The 1sσ level of ArH¹⁸⁺ at R = 0.08 bohr

An electron in ℝ³ has H = −½Δ − 18/r_A − 1/r_B in atomic units, with A and B fixed 0.08 apart. In ξ = (r_A+r_B)/0.08 and η = (r_B−r_A)/0.08, 1sσ has axial angular momentum m = 0, no node in ξ and no node in η. We enclose the 1sσ eigenvalue E.

Bounds are rounded outwards (lower ones down, upper ones up). Gaps and percentages come from the printed numbers, unless stated otherwise.

At R = 0 the level is the 1s state of charge 19, at −361/2. At large R, 1sσ becomes A's n = 1 parabolic state with n₁ = 0, n₂ = 0, at −162.

With E = −(625/2)p², 2r_Ar_B(H−E) splits into
X = −∂(ξ²−1)∂ + p²(ξ²−1) − 1.52ξ on ξ > 1 and Y = −∂(1−η²)∂ + p²(1−η²) − 1.36η on |η| < 1.
Let α be X's lowest eigenvalue, and β Y's lowest. Both grow with p, and they cancel at the p of 1sσ. So any p and λ with α ≥ λ ≥ −β prove E ≥ −(625/2)p², and the reverse inequalities prove the reverse.

For a lower bound take p = 0.745 and λ = −0.052, and put ν = 1.52/2p = 152/149 and x = 1.49(ξ−1). Expand in Laguerre functions, f = e^(−x/2) Σ cₖLₖ(x). X is the diagonal 2.98(k+1/2) − ν(ν−1) − 1.52, plus D†D with D = x d/dx + x/2 − 3/149. D†D is a sum of squares that link neighbouring k. Dropping the squares that reach k ≥ 2 can only lower X + 0.052. It leaves a diagonal tail ≥ 5.96 and this form, exact in the proof and rounded here:
0.001460c₀² + 2.981c₁² + (0.02013c₀ + c₁)².
Gaussian elimination, here and below on the exact form, gives the pivots 0.00187 (c₀), 3.76 (c₁). Each negative one counts an eigenvalue under λ, and with no negative pivot, α ≥ −0.052.

On series Σ (2l+1)uₗPₗ(η) of Legendre polynomials, Y − 0.052 has the form Σ [(2l+1)(l²+l−1.412)uₗ² + 1.36(l+1)(uₗ−uₗ₊₁)² + 0.555025(l+1)(l+2)(uₗ−uₗ₊₂)²/(2l+3)]. Dropping the squares that reach l ≥ 4 leaves a tail ≥ 18.588 and this symmetric 4×4 band matrix:
l | diagonal | to l+1 | to l+2 | pivot
0 | 0.3180 | −1.36 | −0.3700 | 0.318
1 | 6.510 | −2.72 | −0.6660 | 0.694
2 | 30.11 | −4.08 | – | 3.01
3 | 78.86 | – | – | 55.8
With no negative pivot, β ≥ 0.052 and E ≥ −(625/2)(0.745)² ≥ −173.5.

For an upper bound keep every square, but set the coefficients with k ≥ 2 or l ≥ 4 to zero, which can only raise α and β. At p = 0.74, λ = −0.06 and ν = 38/37, X + 0.06 gives
−0.007757c₀² + 2.952c₁² + (0.02703c₀ + c₁)² + (−0.9730c₁)²,
which is about −0.0070 at (c₀, c₁) = (1, 0), so α < −0.06. Y − 0.06 gives Σ [(2l+1)(l²+l−1.42)uₗ² + 1.36(l+1)(uₗ−uₗ₊₁)² + 0.5476(l+1)(l+2)(uₗ−uₗ₊₂)²/(2l+3)], which is about −0.67 at (u₀, u₁, u₂, u₃) = (21, 5, 1, 0). So β < 0.06 and E < −171.1.

Keeping N Laguerre and L Legendre terms, and tuning p, gives these bounds on E. The spreads are the distances between the two bounds on α, and on β, at the true p.
N | L | α spread | β spread | lower | upper | gap/(−E) | time
0 | 0 | – | – | −543 | none | – | 7 ms
2 | 2 | 2×10⁻⁵ | 0.5 | −250 | −170 | 46% | 8 ms
2 | 4 | 2×10⁻⁵ | 0.0009 | −173.02 | −172.91 | 0.064% | 6 ms
2 | 6 | 2×10⁻⁵ | 9×10⁻⁸ | −172.9155 | −172.9129 | 0.0015% | 7 ms
3 | 6 | 2×10⁻⁶ | 9×10⁻⁸ | −172.91382 | −172.91354 | 0.00016% | 6 ms
4 | 6 | 4×10⁻⁷ | 9×10⁻⁸ | −172.913662 | −172.913611 | 2.9×10⁻⁵% | 5 ms
5 | 8 | 7×10⁻⁸ | <10⁻¹¹ | −172.9136299 | −172.9136221 | 4.5×10⁻⁶% | 6 ms
The first row, with no squares, solves 2p + 0.76/p − 0.5776/p² = 2.88. With long cuts but one whole group of squares omitted, the bound is −313 without 1.36(1−η) (81% too low), −226 without p²(1−η²) (31% too low) and −172.954 without D†D (0.023% too low).

Uncertified, the eigenfunctions of X and Y for 1sσ have ⟨ξ⟩ = 1.679, ⟨ξ²⟩ = 3.276, ⟨η⟩ = 0.411 and ⟨η²⟩ = 0.407. So ⟨1/r_A⟩ = 25(1.679 + 0.411)/(3.276 − 0.407) = 18.2, ⟨1/r_B⟩ = 25(1.679 − 0.411)/(3.276 − 0.407) = 11.0. Their unrounded values give ⟨−½Δ⟩ = 166 and, by the virial theorem, dE/dR = 88.

Changing the number of η nodes from 0, cuts that reach a gap of 0.01% before rounding give:
level | ξ, η nodes | p | N | L | E
1sσ | 0, 0 | 0.74 | 2 | 5 | [−172.92, −172.91]
2pσ | 0, 1 | 0.38 | 2 | 5 | [−45.675, −45.673]
3dσ | 0, 2 | 0.25 | 3 | 5 | [−20.087, −20.086]
4fσ | 0, 3 | 0.19 | 4 | 6 | [−11.286, −11.285]
5gσ | 0, 4 | 0.15 | 5 | 7 | [−7.2210, −7.2209]